Ground-state bootstrap of a circuit of five Josephson junctions on four islands

Superconducting islands 1, 2, 3 and 4 and the ground, 0, are joined by the junctions 1–2 (area 0.5), 1–4, 2–0, 2–3 and 3–4 (flux phase π). A junction of the default area, 1, has capacitance C and Josephson energy 2, in units of e²/2C. A further capacitance C joins 1–0. H = 4nᵀc⁻¹n + V, where c is the capacitance matrix in units of C, nⱼ = −i ∂/∂φⱼ counts Cooper pairs, with no cut-off, and
  V = −2 cos φ₂ − 2 cos(φ₁ − φ₄) − cos(φ₁ − φ₂) − 2 cos(φ₂ − φ₃) + 2 cos(φ₃ − φ₄).
Bound the ground energy E₀ on both sides.

Bounds, including derived ones, are rounded outwards (lower ones down, upper ones up). Gaps and growth factors come from the printed numbers.

Here c = [2.5, −0.5, 0, −1; −0.5, 2.5, −1, 0; 0, −1, 2, −1; −1, 0, −1, 2], so the charging energy is 2.75n₁² + 2.5n₁n₂ + 3.5n₁n₃ + 4.5n₁n₄ + 2.75n₂² + 4.5n₂n₃ + 3.5n₂n₄ + 4.75n₃² + 6.5n₃n₄ + 4.75n₄². The ground state is invariant under (φ₁, φ₂, φ₃, φ₄) → (−φ₁, −φ₂, −φ₃, −φ₄). For an angle θ, write i[H, θ] = 2κm with [θ, m] = i, and V′ = i[m, V]. The stationarity of m sin tθ is the recursion 2κt⟨m cos tθ m⟩ = ⟨V′ sin tθ⟩ − ½κt³⟨cos tθ⟩. For instance, at t = 1:
  θ = φ₁ − φ₄: κ = 3, m = (n₁ − n₂ − 3n₃ − 5n₄)/6, V′ = (−sin φ₂ + 6 sin(φ₁ − φ₄) + sin(φ₁ − φ₂) + 2 sin(φ₂ − φ₃) − 2 sin(φ₃ − φ₄))/3
    ⟨m cos θ m⟩ = (6 − 9⟨cos(φ₁ − φ₄)⟩ − 2⟨cos(φ₁ − φ₃)⟩ + ⟨cos(φ₂ − φ₄)⟩ + ⟨cos(φ₁ + φ₂ − φ₄)⟩ − ⟨cos(φ₁ − φ₂ − φ₄)⟩ − 6⟨cos(2φ₁ − 2φ₄)⟩ − ⟨cos(2φ₁ − φ₂ − φ₄)⟩ − 2⟨cos(φ₁ + φ₂ − φ₃ − φ₄)⟩ + 2⟨cos(φ₁ + φ₃ − 2φ₄)⟩ + 2⟨cos(φ₁ − φ₂ + φ₃ − φ₄)⟩)/36
  θ = φ₁ − φ₂: κ = 3, m = (3n₁ − 3n₂ − n₃ + n₄)/6, V′ = (−3 sin φ₂ + 2 sin(φ₁ − φ₄) + 3 sin(φ₁ − φ₂) − 2 sin(φ₂ − φ₃) + 2 sin(φ₃ − φ₄))/3
    ⟨m cos θ m⟩ = (3 + 3⟨cos φ₁⟩ + 2⟨cos(φ₁ − φ₃)⟩ − 9⟨cos(φ₁ − φ₂)⟩ + 2⟨cos(φ₂ − φ₄)⟩ − 3⟨cos(φ₁ − 2φ₂)⟩ − 2⟨cos(2φ₁ − φ₂ − φ₄)⟩ − 3⟨cos(2φ₁ − 2φ₂)⟩ − 2⟨cos(φ₁ − φ₂ + φ₃ − φ₄)⟩ + 2⟨cos(φ₁ − φ₂ − φ₃ + φ₄)⟩ − 2⟨cos(φ₁ − 2φ₂ + φ₃)⟩)/36

For a real periodic F, H is the local energy ε = (H exp F)/exp F plus a positive form in the operators ∂ⱼ − ∂ⱼF. Take
  F = 0.4 cos φ₂ + 0.4 cos(φ₁ − φ₄) + 0.2 cos(φ₁ − φ₂) + 0.4 cos(φ₂ − φ₃) − 0.4 cos(φ₃ − φ₄)
  ∂₁F = −0.4 sin(φ₁ − φ₄) − 0.2 sin(φ₁ − φ₂)
  ∂₂F = −0.4 sin φ₂ + 0.2 sin(φ₁ − φ₂) − 0.4 sin(φ₂ − φ₃)
  ∂₃F = 0.4 sin(φ₂ − φ₃) + 0.4 sin(φ₃ − φ₄)
  ∂₄F = 0.4 sin(φ₁ − φ₄) − 0.4 sin(φ₃ − φ₄)
  ε = −1 − 0.12 cos φ₁ − 0.9 cos φ₂ − 0.08 cos φ₃ − 0.8 cos(φ₁ − φ₄) + 0.08 cos(φ₁ − φ₃) − 0.4 cos(φ₁ − φ₂) + 0.22 cos 2φ₂ + 0.08 cos(φ₂ − φ₄) − 0.8 cos(φ₂ − φ₃) + 0.8 cos(φ₃ − φ₄) − 0.08 cos(φ₁ + φ₂ − φ₄) + 0.08 cos(φ₁ − φ₂ − φ₄) + 0.12 cos(φ₁ − 2φ₂) + 0.08 cos(2φ₂ − φ₃) − 0.08 cos(φ₂ + φ₃ − φ₄) + 0.08 cos(φ₂ − φ₃ + φ₄) + 0.24 cos(2φ₁ − 2φ₄) + 0.08 cos(2φ₁ − φ₂ − φ₄) + 0.06 cos(2φ₁ − 2φ₂) + 0.16 cos(φ₁ + φ₂ − φ₃ − φ₄) − 0.16 cos(φ₁ + φ₃ − 2φ₄) − 0.08 cos(φ₁ − φ₂ + φ₃ − φ₄) − 0.08 cos(φ₁ − φ₂ − φ₃ + φ₄) + 0.08 cos(φ₁ − 2φ₂ + φ₃) + 0.24 cos(2φ₂ − 2φ₃) − 0.16 cos(φ₂ − 2φ₃ + φ₄) + 0.24 cos(2φ₃ − 2φ₄)
A sum of squares proves ε ≥ −3.26, so E₀ ≥ −3.26.

At level L, an operator O combines products of up to L of V's exponentials, and of up to L − 1 with one nⱼ. Every state has ⟨O†O⟩ ≥ 0, and the ground state is stationary and has ⟨O†[H, O]⟩ ≥ 0 too. The least and greatest ⟨H⟩ that they allow bound E₀, by exactly checked semidefinite duals. The gap is from the lower bound to the best trial energy, relative to the energy gained from V, −E₀ ≈ 2.29.

L | operators | lower, from ⟨O†O⟩ alone | lower | upper | gap | seconds
1 | 15 | −3.12 | −2.72 | none | 0.19 | 0.1
2 | 99 | −2.360 | −2.310 | 0.22 | 0.0070 | 120

Trial states give E₀ ≤ −0.80 (a product state) and E₀ ≤ −2.294 (all |nⱼ| ≤ 6). The bootstrap's upper bound can't pass about −1.79, the ground energy with n shifted by (0.5, 0, 0, 0), whose commutators are the same. With constraints left out at level 2:

restriction | lower | distance from the best trial energy grows by
only multiples of one term's angle | −2.329 | ×2.2
no product of two exponentials | −2.40 | ×6.6
no new operator uses φ₃ − φ₄ | −2.373 | ×4.9

The constraints bound other means too. The last two columns are uncertified.

mean of | certified at level 2, with ⟨H⟩ ≤ the trial energy | an optimum of ⟨O†O⟩ ≥ 0 at level 1 | product state
cos(φ₁ − φ₂) | [0.01, 0.13] | 0.13 | 0.12
cos(φ₁ − φ₄) | [0.407, 0.503] | 0.53 | −0.0044

With a flux phase of 0 on junction 3–4 instead, level 2 and a trial state put E₀ in [−2.844, −2.802], lower by at least 0.492. Second-order perturbation theory gives −2.894, which is provably too low. The harmonic approximation min V + ½Σω, with min V ≈ −7.196 and ω ≈ 1.51, 3.49, 3.72, 3.72, gives −0.976, which is provably too high.